A ladder of bounds on the lowest ¹Σg⁺, ³Σu⁺ and ¹Σu⁺ levels of LiHe₂⁵⁺ (line, R = 0.6 bohr)

Two electrons move in the continuum around fixed nuclei: He(1), Li and He(2) lie on a line in that order, with spacing R, where R = 0.6. In atomic units Ĥ = h₁ + h₂ + 1/r₁₂, with h = −∇²/2 − 2/r_He(1) − 3/r_Li − 2/r_He(2). Energies omit the nuclear repulsion, 2·6/0.6 + 4/1.2 ≈ 23.333. The point group is D∞h, of whose rotations about the z axis only multiples of 45° are used to sort the states. In each of the sectors ¹Σg⁺ (totally symmetric), ³Σu⁺ (transforming like z) and ¹Σu⁺, the levels are E₀ ≤ E₁ ≤ …, with each multiplet counted once. Enclose E₀.

Bounds are rounded outwards (lower ones and ρ down, upper ones up). Percentage gaps come from the printed numbers.

The simplest bound unites the centres. With the hydrogen-like g_A = −∇²/2 − 7/r_A, h = (2/7)g_He(1) + (3/7)g_Li + (2/7)g_He(2), so dropping the repulsion and filling each g's shells gives at least −49 for singlets (1s²) and −30.625 for triplets (1s 2s). The states of h below −1.21 are counted by the eigenvalues above 1 of its Birman–Schwinger kernel. Expanding that in 1950 Sturmians, with a bound on the rest, shows that eigenvalue number 31 is at most 0.94, so there are only 30: 6×σg + 4×σu + 4×πu + 2×πg + 2×δg + δu + φu. Gaussian orbitals |i⟩ approximate those, and 3×σg + πg + 2×πu + δg + 2×σu more allow for correlation. Bounds on their residuals prove h ≥ Σ eᵢ|i⟩⟨i| − 1.21(1 − P), where P projects on all 43. These are the main ones used below, with their radius about the centre of charge, their mean inverse distance from each kind of centre (which shows where they sit) and their e:

orbital | √⟨r²⟩ | ⟨1/r_He(1)⟩ | ⟨1/r_Li⟩ | e
1σg | 0.502 | 1.72 | 3.22 | −11.019
1σu | 0.825 | 1.89 | 1.51 | −6.770
2σg | 1.22 | 1.14 | 1.51 | −4.420
3σg | 1.4 | 1.01 | 0.89 | −3.178
2σu | 2.0 | 0.74 | 0.69 | −2.747
3σu | 2.6 | 0.48 | 0.47 | −1.591
4σu | 3.6 | 0.41 | 0.40 | −1.522

¹Σg⁺ has 9·10/2 (σg⊗σg) + 6·7/2 (σu⊗σu) + 6·7/2 (πu⊗πu) + 3·4/2 (πg⊗πg) + 3·4/2 (δg⊗δg) + 1·2/2 (δu⊗δu) + 1·2/2 (φu⊗φu) = 101 configurations. ³Σu⁺ has 9·6 (σg⊗σu) + 6·3 (πu⊗πg) + 3·1 (δg⊗δu) = 75 configurations. ¹Σu⁺ has 9·6 (σg⊗σu) + 6·3 (πu⊗πg) + 3·1 (δg⊗δu) = 75 configurations. Without repulsion a configuration has its bare energy, the sum of its e. A state with an electron outside P is only known to lie above −11.019 − 1.21 = −12.229, a ceiling on every bound from these orbitals. Bazley's projection restores part of the repulsion: by Cauchy–Schwarz, 1/r₁₂ is at least the operator that is (Q r₁₂ Q)⁻¹ on a set Q of configurations and 0 elsewhere, so that replacement lowers every level.

Alone in Q, a configuration is lifted by 1/⟨r₁₂⟩, which is less than its true ⟨1/r₁₂⟩, while the others stay at their bare energies. The lowest few are:

sector | configuration | bare | ⟨r₁₂⟩ | bare + 1/⟨r₁₂⟩ | ⟨1/r₁₂⟩
¹Σg⁺ | (1σg)² | −11.019 − 11.019 = −22.038 | 0.6414 | −20.48 | 2.08
¹Σg⁺ | 1σg 2σg | −11.019 − 4.420 = −15.439 | 1.184 | −14.59 | 1.31
¹Σg⁺ | 1σg 3σg | −11.019 − 3.178 = −14.197 | 1.398 | −13.48 | 0.911
¹Σg⁺ | (1σu)² | −6.770 − 6.770 = −13.540 | 1.046 | −12.58 | 1.37
³Σu⁺ | 1σg 1σu | −11.019 − 6.770 = −17.789 | 1.010 | −16.80 | 1.15
³Σu⁺ | 1σg 2σu | −11.019 − 2.747 = −13.766 | 1.903 | −13.24 | 0.630
³Σu⁺ | 1σg 3σu | −11.019 − 1.591 = −12.610 | 2.475 | −12.21 | 0.467
³Σu⁺ | 1σg 4σu | −11.019 − 1.522 = −12.541 | 3.391 | −12.25 | 0.374
¹Σu⁺ | 1σg 1σu | −11.019 − 6.770 = −17.789 | 0.7640 | −16.48 | 1.72
¹Σu⁺ | 1σg 2σu | −11.019 − 2.747 = −13.766 | 1.892 | −13.24 | 0.705
¹Σu⁺ | 1σg 3σu | −11.019 − 1.591 = −12.610 | 2.474 | −12.21 | 0.469
¹Σu⁺ | 1σg 4σu | −11.019 − 1.522 = −12.541 | 3.388 | −12.25 | 0.401

With Q made of all configurations of the lowest orbitals (43 s in all), each sector's first two levels are bounded as follows:

orbitals | size of Q in ¹Σg⁺ | E₀ ≥ | E₁ ≥ | size of Q in ³Σu⁺ | E₀ ≥ | E₁ ≥ | size of Q in ¹Σu⁺ | E₀ ≥ | E₁ ≥
1 | 1 | −20.479 | −15.439 | 0 | −17.789 | −13.766 | 0 | −17.789 | −13.766
2 | 2 | −20.448 | −15.439 | 1 | −16.800 | −13.766 | 1 | −16.481 | −13.766
4 | 3 | −20.434 | −15.439 | 1 | −16.800 | −13.766 | 1 | −16.481 | −13.766
5 | 5 | −20.368 | −14.513 | 2 | −16.764 | −13.766 | 2 | −16.478 | −13.766
8 | 9 | −20.367 | −14.510 | 4 | −16.760 | −13.766 | 4 | −16.455 | −13.766
13 | 14 | −20.356 | −14.506 | 8 | −16.744 | −13.229 | 8 | −16.419 | −13.207
18 | 29 | −20.342 | −14.467 | 18 | −16.739 | −13.224 | 18 | −16.414 | −13.203
30 | 49 | −20.332 | −14.454 | 34 | −16.733 | −13.207 | 34 | −16.401 | −13.184
37 | 67 | −20.308 | −14.441 | 46 | −16.725 | −13.203 | 46 | −16.359 | −13.176
43 | 101 | −20.188 | −14.326 | 75 | −16.681 | −13.172 | 75 | −16.259 | −13.127

For a normalized ψ of K symmetrized correlated Gaussians, λ = ⟨Ĥ⟩ is an upper bound and r = (Ĥ − λ)ψ is the residual. If λ < ρ ≤ E₁, then (Ĥ − E₀)(Ĥ − ρ) ≥ 0, which gives Temple's E₀ ≥ λ − ‖r‖²/(ρ − λ). Even with half its kinetic energy, h is certified to stay above −16. So with T the electrons' kinetic energy and any s > 0, Ĥ + c ≥ (T + s)/2 for c = 32 + s/2. Dividing the product by Ĥ + c discounts the residual's short wavelengths, and gives the weighted bound E₀ ≥ λ − μ(ρ + c)/(ρ − λ) for a certified μ ≥ 2⟨r|(T + s)⁻¹|r⟩. Both norms are rounded up far enough to cover the rounding of λ.

¹Σg⁺ has ρ = −14.326, s = 5 and c = 34.5:

K | λ | ‖r‖² | μ | Temple's bound | weighted bound | seconds
4 | −19.998 | 33.8 | 0.179 | −25.96 | −20.635 | 0.1
8 | −20.050 | 16.8 | 0.0617 | −22.99 | −20.268 | 0.3
16 | −20.0711 | 11.7 | 0.0128 | −22.11 | −20.1161 | 0.6
32 | −20.07563 | 5.30 | 0.00143 | −20.998 | −20.08065 | 1.4
64 | −20.076111 | 1.53 | 0.000108 | −20.343 | −20.076490 | 5.1
128 | −20.0761465 | 0.686 | 7.19×10⁻⁶ | −20.196 | −20.0761718 | 16
256 | −20.07614856 | 0.351 | 1.13×10⁻⁶ | −20.1372 | −20.07615253 | 64

In the last row ρ − λ = 5.75014856, so the weighted bound subtracts 1.13×10⁻⁶·20.174/5.75014856 ≤ 0.00000397.

³Σu⁺ has ρ = −13.172, s = 10 and c = 37:

K | λ | ‖r‖² | μ | Temple's bound | weighted bound | seconds
4 | −16.542 | 28.3 | 0.236 | −24.94 | −18.211 | 0.1
8 | −16.635 | 17.9 | 0.0657 | −21.81 | −17.088 | 0.2
16 | −16.6615 | 10.4 | 0.0127 | −19.65 | −16.7483 | 0.7
32 | −16.6662 | 4.93 | 0.00171 | −18.08 | −16.6779 | 2.2
64 | −16.666911 | 1.67 | 0.000129 | −17.145 | −16.667791 | 5.3
128 | −16.6669561 | 0.531 | 9.24×10⁻⁶ | −16.819 | −16.6670191 | 16
256 | −16.6669590 | 0.260 | 1.76×10⁻⁶ | −16.7414 | −16.6669710 | 56

In the last row ρ − λ = 3.4949590, so the weighted bound subtracts 1.76×10⁻⁶·23.828/3.4949590 ≤ 0.0000120.

¹Σu⁺ has ρ = −13.127, s = 10 and c = 37:

K | λ | ‖r‖² | μ | Temple's bound | weighted bound | seconds
4 | −16.035 | 29.9 | 0.259 | −26.4 | −18.162 | 0.2
8 | −16.133 | 19.0 | 0.0847 | −22.46 | −16.806 | 0.4
16 | −16.167 | 10.2 | 0.0182 | −19.53 | −16.310 | 0.9
32 | −16.1753 | 4.79 | 0.00230 | −17.75 | −16.1934 | 2.1
64 | −16.17617 | 2.09 | 0.000214 | −16.862 | −16.17785 | 5.2
128 | −16.176250 | 0.551 | 1.61×10⁻⁵ | −16.357 | −16.176377 | 18
256 | −16.1762557 | 0.300 | 2.29×10⁻⁶ | −16.2747 | −16.1762737 | 60

In the last row ρ − λ = 3.0492557, so the weighted bound subtracts 2.29×10⁻⁶·23.873/3.0492557 ≤ 0.0000180.

Here are the lower bounds together. In brackets is each one's gap to the best upper bound, relative to the ionization energy (the ion's ground energy, from a separate trial function, less this level's upper bound: −11.019 + 20.076 = 9.057 for ¹Σg⁺, −11.019 + 16.666 = 5.647 for ³Σu⁺, −11.019 + 16.176 = 5.157 for ¹Σu⁺).

method | ¹Σg⁺ | ³Σu⁺ | ¹Σu⁺
united centres | −49 (319%) | −30.625 (247%) | −49 (636%)
bare | −22.038 (22%) | −17.789 (20%) | −17.789 (31%)
Bazley, one configuration | −20.479 (4.4%) | −16.800 (2.4%) | −16.481 (5.9%)
Bazley, 43 orbitals | −20.188 (1.2%) | −16.681 (0.25%) | −16.259 (1.6%)
Temple | −20.1372 (0.67%) | −16.7414 (1.3%) | −16.2747 (1.9%)
weighted | −20.07615253 (0.000044%) | −16.6669710 (0.00021%) | −16.1762737 (0.00035%)
E₀ ∈ | [−20.07615253, −20.07614856] | [−16.6669710, −16.6669590] | [−16.1762737, −16.1762557]

³Σu⁺ − ¹Σg⁺ is in [3.40917756, 3.40919353], and the first row whose bound on ³Σu⁺ proves that order is "bare". ¹Σu⁺ − ¹Σg⁺ is in [3.89987486, 3.89989683], and the first row whose bound on ¹Σu⁺ proves that order is "bare". Adding at least 23.333 for the centres puts ¹Σg⁺ above 3.256, at least 10.478 above separated ground-state Li⁺ + He²⁺ + He²⁺ (at most −(3 − 5/16)² ≤ −7.222, by a screened 1s² trial function). Adding at least 23.333 for the centres puts ³Σu⁺ above 6.666, at least 13.166 above separated ground-state Li²⁺ + He⁺ + He²⁺ (−9/2 − 2 = −6.5). The lowest triplet is ³Σu⁺, as the same methods give ³Πu ≥ −14.727, ³Σg⁺ ≥ −14.535, ³Πg ≥ −13.087 and at least −12.885 in every other sector. The last trial functions have these means, which are not bounds (Σ runs over the electrons, and equivalent centres are averaged):

state | kinetic energy | r₁₂ | 1/r₁₂ | Σ1/r_He(1) | Σ1/r_Li
¹Σg⁺ | 9.880 | 0.708 | 1.850 | 3.432 | 6.026
³Σu⁺ | 10.242 | 1.06 | 1.094 | 3.567 | 4.578
¹Σu⁺ | 10.042 | 0.857 | 1.510 | 3.448 | 4.646